A particle in a polyomino of 22 squares

· · · · A ·
· B C D E F
G H I J K ·
L M N O P ·
Q R S T · ·
· U V · · ·

A to V are unit squares. Bound the lowest eigenvalue λ of the continuum −∇² in the lettered region, with ψ = 0 on its walls. Is the five-point finite-difference eigenvalue a bound here?

Bounds are rounded outwards (lower ones down, upper ones up). Gaps and percentages come from the printed bounds.

Enlarging the region lowers λ, so the enclosing 6×6 box gives λ ≥ π²(1/36 + 1/36) ≥ 0.5483. Rounding it into a disc of the same area 22 also lowers it (Faber–Krahn), so λ ≥ 2.4048²π/22 ≥ 0.8258. Along a wall-to-wall chord of length ℓ, the kinetic energy is at least π²/ℓ² per unit probability. Summed over the axis-parallel chords through a point, 1/ℓ² is 1/25 + 1/25 = 2/25 in B, C, H, I, M and N; 1/25 + 1/16 = 41/400 in D, E, J, K, O, P, R and S; 1/16 + 1/16 = 1/8 in T; 1/25 + 1/9 = 34/225 in G and L; 1/16 + 1/9 = 25/144 in Q; 1/25 + 1/4 = 29/100 in U and V; and no less in A and F. So λ ≥ 2π²/25 ≥ 0.7895.

The inscribed 4×3 rectangle BCDEHIJKMNOP gives λ ≤ 25π²/144 ≤ 1.714. A better trial state mixes the normalized ground states of four rectangles, each extended by zero: u₁ on BCDEHIJKMNOP (4×3, level 1.714), u₂ on GHIJLMNOQRST (4×3, level 1.714), u₃ on BCHIMNRSUV (2×5, level 2.863) and u₄ on GHIJKLMNOP (5×2, level 2.863). Where they overlap, (∫uᵢuⱼ, ∫∇uᵢ·∇uⱼ) is (0.460, 0.163) for u₁u₂; (0.439, 0.445) for u₁u₃; (0.754, 1.12) for u₁u₄ and u₂u₄; (0.768, 0.778) for u₂u₃; (0.545, 0.429) for u₃u₄. These are rounded to the safe side, and ψ = 10u₁ + 10u₂ + u₃ − 2u₄ has ∫ψ² ≥ 258.64 and ∫|∇ψ|² ≤ 322.859, so λ ≤ 1.249.

Hersch's method gives each shared edge its own number p, and adds p∫ψ² over that edge to the energy on one side and −p∫ψ² on the other, which changes nothing in total. Each square then separates into intervals with these Robin coefficients at their ends (∞ at walls), and λ is at least the lowest square's level. The table gives each interval's two coefficients and its ground state, with rounded constants and coordinates measured within the square, and adds up the exact levels, each rounded down.

square | x ends: ground state | y ends: ground state | level ≥
A | (∞, ∞): sin(πx) | (−2.99, ∞): sinh(2.97(1−y)) | 9.869 − 8.848 = 1.021
B | (∞, −0.35): sin(1.31x) | (−1.22, ∞): sinh(0.831(1−y)) | 1.715 − 0.690 = 1.025
C | (0.35, 0.16): cos(0.694x − 0.47) | (−0.82, ∞): sin(0.722(1−y)) | 0.481 + 0.520 = 1.001
D | (−0.16, 0.56): cos(0.523x + 0.30) | (−0.74, ∞): sin(0.861(1−y)) | 0.273 + 0.740 = 1.013
E | (−0.56, 2.99): sin(0.642(1−x) + 0.21) | (−0.47, 2.99): sin(0.771(1−y) + 0.25) | 0.412 + 0.594 = 1.006
F | (−2.99, ∞): sinh(2.97(1−x)) | (∞, ∞): sin(πy) | −8.848 + 9.869 = 1.021
G | (∞, −1.28): sinh(0.943x) | (−0.27, ∞): sin(1.38(1−y)) | −0.889 + 1.896 = 1.007
H | (1.28, −0.29): sin(0.679x + 0.49) | (−0.22, 1.22): sin(0.737(1−y) + 0.54) | 0.461 + 0.543 = 1.004
I | (0.29, 0.21): cos(0.692x − 0.40) | (−0.09, 0.82): cos(0.724y + 0.12) | 0.478 + 0.524 = 1.002
J | (−0.21, 0.83): cos(0.606x + 0.33) | (0.04, 0.74): cos(0.798y − 0.050) | 0.367 + 0.636 = 1.003
K | (−0.83, ∞): sin(0.702(1−x)) | (0.11, 0.47): cos(0.725y − 0.15) | 0.492 + 0.526 = 1.018
L | (∞, −0.86): sin(0.639x) | (0.38, 0.27): cos(0.783y − 0.45) | 0.408 + 0.613 = 1.021
M | (0.86, −0.18): cos(0.653x − 0.92) | (0.4, 0.22): cos(0.763y − 0.48) | 0.425 + 0.582 = 1.007
N | (0.18, 0.36): cos(0.714x − 0.25) | (0.46, 0.09): cos(0.705y − 0.58) | 0.509 + 0.497 = 1.006
O | (−0.36, 1.38): sin(0.623(1−x) + 0.42) | (0.88, −0.04): cos(0.789y − 0.84) | 0.387 + 0.622 = 1.009
P | (−1.38, ∞): sinh(1.11(1−x)) | (∞, −0.11): sin(1.50y) | −1.231 + 2.242 = 1.011
Q | (∞, −1.2): sinh(0.790x) | (∞, −0.38): sin(1.28y) | −0.625 + 1.645 = 1.020
R | (1.2, −0.12): cos(0.824x − 0.97) | (1.39, −0.4): sin(0.570y + 0.39) | 0.679 + 0.324 = 1.003
S | (0.12, 0.77): cos(0.865x − 0.14) | (1.49, −0.46): sin(0.505y + 0.33) | 0.748 + 0.255 = 1.003
T | (−0.77, ∞): sin(0.812(1−x)) | (∞, −0.88): sin(0.593y) | 0.659 + 0.351 = 1.010
U | (∞, −0.09): sin(1.51x) | (∞, −1.39): sinh(1.12y) | 2.284 − 1.266 = 1.018
V | (0.09, ∞): sin(1.63(1−x)) | (∞, −1.49): sinh(1.27y) | 2.644 − 1.623 = 1.021

Hence λ ≥ 1.001, set by C. Subdividing tightens this. Each row below uses the optimal p on its grid for the lower bound, and Rayleigh–Ritz with piecewise biquadratic functions for the upper one. Graded parts grow as 1:3:5:… from both ends.

parts per side | numbers p | functions | lower | upper | gap/upper | time
1 | 32 | 65 | 1.007 | 1.074 | 6.2% | 6 ms
2 equal | 152 | 305 | 1.033 | 1.068 | 3.3% | 10 ms
4 equal | 656 | 1313 | 1.049 | 1.065 | 1.5% | 40 ms
8 equal | 2720 | 5441 | 1.0567 | 1.0635 | 0.64% | 0.2 s
8 graded | 2720 | 5441 | 1.0592 | 1.0630 | 0.36% | 0.2 s
16 graded | 11072 | 22145 | 1.0617 | 1.0629 | 0.11% | 1.4 s

The certificate's 1.001 closes 74% of the gap between Faber–Krahn's 0.8258 and the upper bound 1.0629.

On a box, the five-point Laplacian always underestimates λ. On this region it gives, in floating point:

spacing | inner points | eigenvalue | verdict
1/2 | 65 | 1.0972 | too high
1/3 | 163 | 1.0849 | too high
1/4 | 305 | 1.0786 | too high
1/6 | 721 | 1.0724 | too high
1/8 | 1313 | 1.0695 | too high
1/12 | 3025 | 1.0668 | too high
1/16 | 5441 | 1.0656 | too high
1/24 | 12385 | 1.0644 | too high

So it is not a lower bound here.